Ground state of 19 particles with the inverse-cube repulsion 1/r³ on a ring torus

19 identical classical particles lie on the torus (ρ − 1.5)² + z² = 1 (ρ is the distance from the z axis). Each of the 171 pairs adds v = 1/r³, with r the straight-line distance. Enclose the lowest energy E₀ over all configurations.

Bounds are rounded outwards (lower ones down, upper ones up). Gaps come from the printed bounds, and shares of the gap are rounded so that they add up.

The tangent in r² at r = 3.63 gives v ≥ 0.052266 − 0.0023799r² (rounded outwards). All points lie in a ball of squared radius 6.25, so Σ_pairs r² ≤ 2256.25, and E₀ ≥ 3.56. A regular 19-gon at ρ = 2.5 has the distances 0.823, 1.623, 2.38, 3.071, 3.679, 4.186, 4.579, 4.847, 4.983. Unrounded, they give v = 1.794, 0.2337, 0.07420, 0.03452, 0.02009, 0.01363, 0.01042, 0.008782, 0.008083, so E₀ ≤ 41.8.

The best of 600 numerical descents (point group Cs), with its particles grouped by place on the meridian, and with distances and energies from the unrounded positions:
particles | ρ | z | azimuths φ (°) | nearest r | Σv within
2 | 1.241 | 0.966 | 180 328 | 1.613 | 0.074
2 | 1.773 | 0.962 | 43 106 | 1.578 | 0.153
2 | 2.177 | 0.736 | 228 281 | 1.528 | 0.134
8 | 2.38 to 2.5 | −0.47 to 0.37 | 0 35 74 114 149 190 254 319 | 1.53 to 1.61 | 1.643
4 | 1.7 to 1.76 | −0.98 to −0.97 | 157 219 290 351 | 1.56 to 1.58 | 0.570
1 | 1.279 | −0.975 | 74 | 1.585 | 0
Pairs between rows add 10.770. The total, verified and rounded up, gives E₀ ≤ 13.35.

Let K(x, x′) = Σ_m K_m(s, s′) cos m(φ − φ′), s being the place on the meridian. If each K_m is a positive semidefinite form in a few functions of s, then Σ_ij K, with i = j included, is a sum of squares. Subtracting it and sharing the one-body terms among the pairs gives E₀ ≥ 171 min [v − 2K(x, x′) + W(x) + W(x′)] with W = −K(x, x)/18. With functions adapted to the trial configuration above, a semidefinite program picks K at sampled positions, and the minimum is then bounded rigorously on small cells that cover all positions. Its dual, the relaxed optimum, is a pair distribution that no configuration need have. The table gives its (uncertified) particle count and mean z in zones cut midway between the rows above, omitting zones with under 0.01 and merging neighbours whose means nearly coincide. Gaps are relative to 19a|v′(a)| = 14.5, with a = 1.58 the median nearest distance.
functions for m = 0, 1, … | relaxed optimum | lower bound | gap | seconds
4 2 1 1 | 0.11 at 0.91, 3.56 at 0.96, 0.12 at 0.73, 11.07 at 0.02, 4.1 at −0.94, 0.04 at −0.78 | 9.01 | 30% | 6.1
6 3 2 2 1 | 3.78 at 0.98, 1.61 at 0.74, 9.42 at −0.09, 4.19 at −0.97 | 10.92 | 17% | 6.3
8 5 4 3 3 2 1 1 | 0.98 at 0.94, 4.11 at 0.96, 0.34 at 0.73, 7.92 at 0.02, 4.54 at −0.94, 1.11 at −0.91 | 13.00 | 2.4% | 8.1
10 9 7 6 5 4 3 3 2 1 | 4.53 at 0.99, 0.63 at 0.68, 9.12 at −0.03, 4.72 at −0.99 | 13.21 | 0.97% | 11
13 12 11 9 9 7 6 5 5 4 3 2 2 1 | 4.66 at 0.99, 0.25 at 0.68, 9.36 at −0.01, 4.73 at −0.99 | 13.22 | 0.90% | 15

Of the best kernel's gap of 0.13 (with shares from unrounded values), 35% is the trial's Σ_ij K, led by m = 2 (9%), m = 1 (6%), m = 3 (5%) and m = 4 (4%). Passing from sampled positions to whole cells loses 14%, and the rest is pairs above the minimum.

In all, 13.22 ≤ E₀ ≤ 13.35, a gap of 0.90% against the tangent's 68%.